Ground-state bootstrap of two planar rotors with gear-like coupling

The angles φⱼ have period 2π, and nⱼ = −i ∂/∂φⱼ has no cut-off. H = n₁² + n₂² + V, with
  V = cos 2φ₁ − 3 cos(2φ₁ + φ₂).
Bound the ground energy E₀ on both sides.

Bounds are rounded outwards (lower ones down, upper ones up). Gaps and growth factors come from the printed numbers, and keep two significant digits.

The ground state is invariant under φ₁ → φ₁ + π and (φ₁, φ₂) → (−φ₁, −φ₂). For an angle θ, write i[H, θ] = 2κm with [θ, m] = i, and V′ = i[m, V]. The stationarity of m sin tθ is the recursion 2κt⟨m cos tθ m⟩ = ⟨V′ sin tθ⟩ − ½κt³⟨cos tθ⟩. For instance, at t = 1:
  θ = 2φ₁ + φ₂: κ = 5, m = 0.4n₁ + 0.2n₂, V′ = −0.8 sin 2φ₁ + 3 sin(2φ₁ + φ₂)
    ⟨m cos θ m⟩ = 0.15 − 0.04⟨cos φ₂⟩ − 0.25⟨cos(2φ₁ + φ₂)⟩ + 0.04⟨cos(4φ₁ + φ₂)⟩ − 0.15⟨cos(4φ₁ + 2φ₂)⟩
  θ = 2φ₁: κ = 4, m = 0.5n₁, V′ = −sin 2φ₁ + 3 sin(2φ₁ + φ₂)
    ⟨m cos θ m⟩ = (−1 + 3⟨cos φ₂⟩ − 4⟨cos 2φ₁⟩ + ⟨cos 4φ₁⟩ − 3⟨cos(4φ₁ + φ₂)⟩)/16

For a real periodic F, H is the local energy ε = (H exp F)/exp F plus a positive form in the operators ∂ⱼ − ∂ⱼF. Take
  F = −0.15 cos 2φ₁ + 0.37 cos(2φ₁ + φ₂)
  ∂₁F = 0.3 sin 2φ₁ − 0.74 sin(2φ₁ + φ₂)
  ∂₂F = −0.37 sin(2φ₁ + φ₂)
  ε = −0.38725 + 0.222 cos φ₂ + 0.4 cos 2φ₁ − 1.15 cos(2φ₁ + φ₂) + 0.045 cos 4φ₁ − 0.222 cos(4φ₁ + φ₂) + 0.34225 cos(4φ₁ + 2φ₂)
A sum of squares proves ε ≥ −1.72, so E₀ ≥ −1.72. With more harmonics,
  F = −0.26 cos φ₂ − 0.23 cos 2φ₁ + 0.46 cos(2φ₁ + φ₂) − 0.01 cos 4φ₁ + 0.01 cos(4φ₁ + φ₂) − 0.02 cos(4φ₁ + 2φ₂)
  ε = −0.67425 + 0.1684 cos φ₂ + 0.1398 cos 2φ₁ + 0.0306 cos 2φ₂ − 0.5896 cos(2φ₁ + φ₂) + 0.0368 cos(2φ₁ − φ₂) − 0.0516 cos 4φ₁ − 0.1564 cos(2φ₁ + 2φ₂) − 0.2636 cos(4φ₁ + φ₂) + 0.0184 cos 6φ₁ + 0.1264 cos(4φ₁ + 2φ₂) − 0.0552 cos(6φ₁ + φ₂) + 0.0104 cos(4φ₁ + 3φ₂) + 0.0008 cos 8φ₁ + 0.0782 cos(6φ₁ + 2φ₂) − 0.0016 cos(8φ₁ + φ₂) − 0.092 cos(6φ₁ + 3φ₂) + 0.00405 cos(8φ₁ + 2φ₂) − 0.0036 cos(8φ₁ + 3φ₂) + 0.004 cos(8φ₁ + 4φ₂)
Now ε ≥ −1.28, so E₀ ≥ −1.28.

At level L, an operator O combines products of up to L of V's exponentials, and of up to L − 1 with one nⱼ. Every state has ⟨O†O⟩ ≥ 0, and the ground state is stationary and has ⟨O†[H, O]⟩ ≥ 0 too. The least and greatest ⟨H⟩ that they allow bound E₀, by exactly checked semidefinite duals. The gap is from the lower bound to the best trial energy, relative to the energy gained from V, −E₀ ≈ 1.01.

L | operators | lower, from ⟨O†O⟩ alone | lower | upper | gap | seconds
1 | 7 | −1.505 | −1.294 | none | 0.28 | 0.06
2 | 23 | −1.069 | −1.021 | 4.587 | 0.011 | 0.2
3 | 51 | −1.0172 | −1.009599 | −0.425 | 6.8×10⁻⁵ | 1
4 | 91 | −1.0107 | −1.00953044 | −0.594 | 1.5×10⁻⁷ | 8

Trial states give E₀ ≤ −0.650 (a product state) and E₀ ≤ −1.00953029 (all |nⱼ| ≤ 15). The bootstrap's upper bound can't pass about −0.86, the ground energy with n shifted by (0.5, 0.5), whose commutators are the same. With constraints left out at level 3:

restriction | lower | distance from the best trial energy grows by
no exponential multiplies an nⱼ | −1.034 | ×360
⟨O†[H, O]⟩ ≥ 0 only at level 2, stationarity kept | −1.0119 | ×34
no product of three exponentials | −1.01017 | ×9.3
no new operator uses 2φ₁ + φ₂ | −1.0185 | ×130
no new operator uses 2φ₁ | −1.0180 | ×120

The constraints bound other means too. The last two columns are uncertified.

mean of | certified at level 3, with ⟨H⟩ ≤ the trial energy | an optimum of ⟨O†O⟩ ≥ 0 at level 1 | product state
cos(2φ₁ + φ₂) | [0.5075, 0.5100] | 0.58 | 0.39
cos 2φ₁ | [−0.3938, −0.3884] | −0.53 | −0.55
n₁² | [0.6860, 0.6935] | 0.58 | 0.71
n₁n₂ | [0.2449, 0.2473] | 0.19 | 0 within 10⁻⁴
n₂² | [0.2155, 0.2205] | 0.19 | 0.36

Second-order perturbation theory gives −1.0250, which is provably too low. The harmonic approximation min V + ½Σω, with min V ≈ −4 and ω ≈ 1.14, 6.06, gives −0.4, which is provably too high.